Quantum free energy of a tilted quartic well at T = 1

With ħ and Boltzmann's constant 1, H = p²/2 + V on the whole line, and V = x⁴ + 2x. Bound F = −T ln Z, where Z = tr e^(−H/T).

Bounds are rounded outwards (lower ones down, upper ones up), and the gaps between them come from the printed numbers, unless stated otherwise.

Take a Gaussian state centred at −1/2 with variances 1/4 in x and 3/2 in p. By Wick, ⟨x⁴⟩ = 5/8, so ⟨H⟩ = 3/4 + 5/8 − 1 = 3/8. The variances' product is (n + ½)² = 3/8, and that Bose occupation n gives the entropy S = (n + 1)ln(n + 1) − n ln n ≈ 0.3641. Any state has ⟨H⟩ − TS ≥ F (Gibbs–Bogoliubov), so F ≤ 0.0109.

Oscillator states |n⟩ of frequency 5/2 about −1/2 have ⟨H⟩ = (6/25)n² + (209/100)n + 43/400, whose lowest values are 0.108, 2.438, 5.248, 8.538, 12.308. By Peierls's inequality their Boltzmann factors sum to at most Z, so all those with n ≤ 39 together give F ≤ 0.0092.

From below, V = (3/2)x² + 2x − 9/16 + P with P = (x² − 3/4)² ≥ 0. Dropping P lowers every level, and leaves a harmonic well with floor −59/48 at −2/3 and ω² = 3. The floor plus T ln(2 sinh(ω/2T)), about −1.2292 + 0.6713, gives F ≥ −0.5579.

Golden–Thompson, tr e^(A+B) ≤ tr e^A e^B, puts F above its classical value: Z ≤ √(T/2π) ∫e^(−V/T). The first factor is 0.398942, and interval arithmetic puts the integral at most 3.3851, so F ≥ −0.3005. Keeping ω²(x + 1/2)²/2 with the kinetic energy, for ω = 2, Mehler's kernel gives Z ≤ √(ω/(2π sinh(ω/T))) ∫exp((κ(x + 1/2)² − V)/T) with κ = ω²/2 − Tω tanh(ω/2T) ≈ 0.4768. The first factor is 0.29625, and with κ unrounded the integral is at most 3.81612, so F ≥ −0.1227.

Jensen's inequality for paths about their centroid (Feynman–Hibbs) smears V with variance 1/(12T) = 1/12 into x⁴ + (1/2)x² + 2x + 1/48. The same formula then bounds Z from below, with an integral of at least 2.5791, so F ≤ −0.0285. Binding paths to their centroid with frequency ω = 5/2 (Feynman–Kleinert) cuts the variance to v = (T/ω²)(u coth u − 1) ≈ 0.07577, where u = ω/2T, and adds T ln(sinh u/u) − ω²v/2 ≈ 0.01128. The potential is then about x⁴ + 0.4546x² + 2x + 0.02850. Unrounded, it gives an integral of at least 2.613, so F ≤ −0.0415.

Another split, picked for its gap in a larger basis, is V = 5x² + 2x − 25/4 + P with P = (x² − 5/2)². Now keep P, and let Π project on the harmonic well's lowest states. The levels of ΠHΠ bound F from above. Replacing P by the smaller PΠ(ΠPΠ)⁻¹ΠP (Bazley–Fox) bounds it from below, and changes only finitely many harmonic levels, so the rest sum exactly. Gaps are relative to the estimated mean energy above V's minimum, Δ ≈ 1.53.
states | F ≥ | F ≤ | gap/Δ | time
2 | −0.402 | 0.227 | 41% | <0.01 s
4 | −0.052 | −0.041 | 0.72% | <0.01 s
6 | −0.0490 | −0.0470 | 0.13% | <0.01 s
8 | −0.048648 | −0.048573 | 0.0049% | <0.01 s
12 | −0.0486383 | −0.0486370 | 8.5×10⁻⁵% | <0.01 s
16 | −0.0486381 | −0.0486380 | 6.5×10⁻⁶% | <0.01 s
With 8 states the first levels lie in [0.0681, 0.0683], [2.2550, 2.2552], [4.590, 4.595], [7.250, 7.258], [10.16, 10.23]. With the first split, 12 states would leave an unrounded gap of 0.0062% of Δ.

These are the bounds on F over a range of temperatures, with each simple method's parameters chosen anew.
T | harmonic: F ≥ | classical: F ≥ | Mehler: F ≥ | 16 states | Gaussian: F ≤ | Peierls: F ≤ | Hibbs: F ≤ | Kleinert: F ≤
4 | −4.232 | −3.197 | −3.134 | [−3.105, −3.104] | −2.883 | −2.933 | −3.104 | −3.104
2 | −1.408 | −0.856 | −0.755 | [−0.709, −0.708] | −0.587 | −0.602 | −0.704 | −0.706
1 | −0.558 | −0.301 | −0.123 | [−0.049, −0.048] | 0.011 | 0.010 | −0.028 | −0.041
1/2 | −0.380 | −0.374 | −0.055 | [0.061, 0.062] | 0.097 | 0.097 | 0.157 | 0.080
1/4 | −0.364 | −0.600 | −0.115 | [0.068, 0.069] | 0.101 | 0.100 | 0.451 | 0.096